Zero-point energy of ¹⁴N³⁵Cl from local energies

The ³Σ⁻ state of ¹⁴N³⁵Cl, not rotating and with electron spin ignored, is modelled in cm⁻¹ on the whole line by

H = −6.086 d²/dx² + V, V = 27320y² − 100y³ + 2100y⁴, y = 1 − e⁻ˣ < 1.

Here x = 1.9(r − 1.626) for a bond length r in Å, and the reduced mass 9.999 u gives the kinetic coefficient K = 6.086. V was fitted to CCSD(T)/def2-TZVPP energies from 1.40 to 2.00 Å (rms error 2 cm⁻¹ about its unrounded minimum) and made to keep a single well outside that range; the rounded numbers define H.

Enclose the lowest eigenvalue E₀, and test the spectroscopic formulas for ¹⁴N³⁵Cl against it. All claims are about this model, not about experiment.

Bounds, including any figure marked "at least", are rounded outwards (lower ones down, upper ones up). Slacks and percentages come from the printed numbers.

Expanding, V = 27320(x² − 1.004x³ + 0.6657x⁴ + …). Perturbation theory then gives levels Y₀₀ + ωₑ(v + ½) − ωₑxₑ(v + ½)², with ωₑ = 2√(6.086·27320) = 815.52319, ωₑxₑ = 5.41785 and Dunham's constant Y₀₀ = 0.17820.

A Morse curve D(y − η)² has levels (2v + 1)√(KD)(1 − η) − K(v + ½)². With D = 27350 and η = 1.4×10⁻⁵, V minus that curve is about −5.361×10⁻⁶ + 0.7658y − 30y² − 100y³ + 2100y⁴, which is at least −0.12 (lowest at y = −0.075). So

E₀ ≥ √(6.086·27350)·0.999986 − 6.086/4 − 0.12 ≥ 406.33.

For A = d/dx + W(y), H = K A†A + U with U = V − KW² + K(1 − y)dW/dy, so E₀ ≥ min U. A linear W repeats the Morse comparison. A term wy² in W would cancel the −100y³ at w ≈ −0.123, and keeps U bounded below for |w| < √(2100/6.086) = 18.6. Take

W = −0.5018 + 67.04y − 0.12y²,
U ≈ 406.473 + 0.00818y − 31.96y² − 2.079y³ + 2100y⁴.

U has minima 406.352 at y = −0.087 and 406.351 at y = 0.088, so E₀ ≥ 406.35. That removes 7.9% of the Morse bound's slack. It is still 0.23 under the best upper bound below, 406.582845. In an uncertified grid solution the discarded K⟨A†A⟩ accounts for 0.00037 cm⁻¹, and the rest is the mean of U above the bound.

From above, take φ = exp(−66.6x − 67.1e⁻ˣ). Integrating by parts, 134.2⟨yⁿ⁺¹⟩ = (1 − n)⟨yⁿ⟩ + n⟨yⁿ⁻¹⟩, so ⟨y⟩ = 0.007452, ⟨y²⟩ = 0.00745156483, ⟨y³⟩ = 5.553×10⁻⁵ and ⟨y⁴⟩ = 0.000165750. The kinetic energy is 6.086·66.6/2, and

E₀ ≤ ⟨H⟩ ≈ 202.663800 + 203.576751 − 0.005553 + 0.348075, at most 406.58308.

The local energy Hφ/φ ≈ 406.85 − 81.67y² − 100y³ + 2100y⁴ has variance σ² = 0.55900. Also V ≥ 27400y² − 2, which puts E₁ above 1209. Temple's inequality, E₀ ≥ ⟨H⟩ − σ²/(E₁ − ⟨H⟩), then lowers ⟨H⟩ by 0.55900/(1209 − 406.58308) ≈ 0.000697, to E₀ ≥ 406.58237.

Now multiply φ by a polynomial F(y). Any positive ψ gives Barta's bound E₀ ≥ min Hψ/ψ, which is the factorization with W = −ψ′/ψ; a linear program chooses F for it. Temple's bound uses the F of lowest energy (Ritz's). Each slack is the distance below 406.582845, relative to the anharmonic shift |E₀ − ωₑ/2| = 1.18.

degree ≤ | Barta | slack | Temple | slack | Ritz (upper) | time
0 | 405.72 | 73% | 406.58237 | 0.040% | 406.58308 | 100 ms
2 | 406.32 | 22% | 406.58242 | 0.036% | 406.58298 | 500 ms
4 | 406.36 | 19% | 406.582834 | 0.00093% | 406.582848 | 500 ms
6 | 406.5782 | 0.39% | 406.582844 | 8.5×10⁻⁵% | 406.582845 | 700 ms
8 | 406.58244 | 0.034% | 406.582844 | 8.5×10⁻⁵% | 406.582845 | 1.0 s

Barta's certificate for degree ≤ 4 is F = 1 + 0.0022y + 0.031y² + 0.078y³ + 0.02y⁴. Its local energy dips to 406.364 at y = −0.091 and 406.364 at y = 0.081, while φ has an rms width of 0.086 in y. Sturm's theorem shows that neither F nor (H − 406.36)(Fφ)/φ has a root with y ≤ 1.

Barta's bound passes Temple's for φ alone at degree 8. For ¹⁴N³⁵Cl the best enclosure is 406.582844 ≤ E₀ ≤ 406.582845 cm⁻¹. Hence ωₑ/2 = 407.76 is too high by at least 1.1, ωₑ/2 − ωₑxₑ/4 = 406.407 is too low by at least 0.17 and ωₑ/2 − ωₑxₑ/4 + Y₀₀ = 406.58533 is too high by at least 0.0024.

Gaps and ratios use the printed bounds unless stated. Intermediate decimals and uncertified values are each rounded from full precision. The final lower bound is the table's at degree 6, and the worked certificates are lower rungs.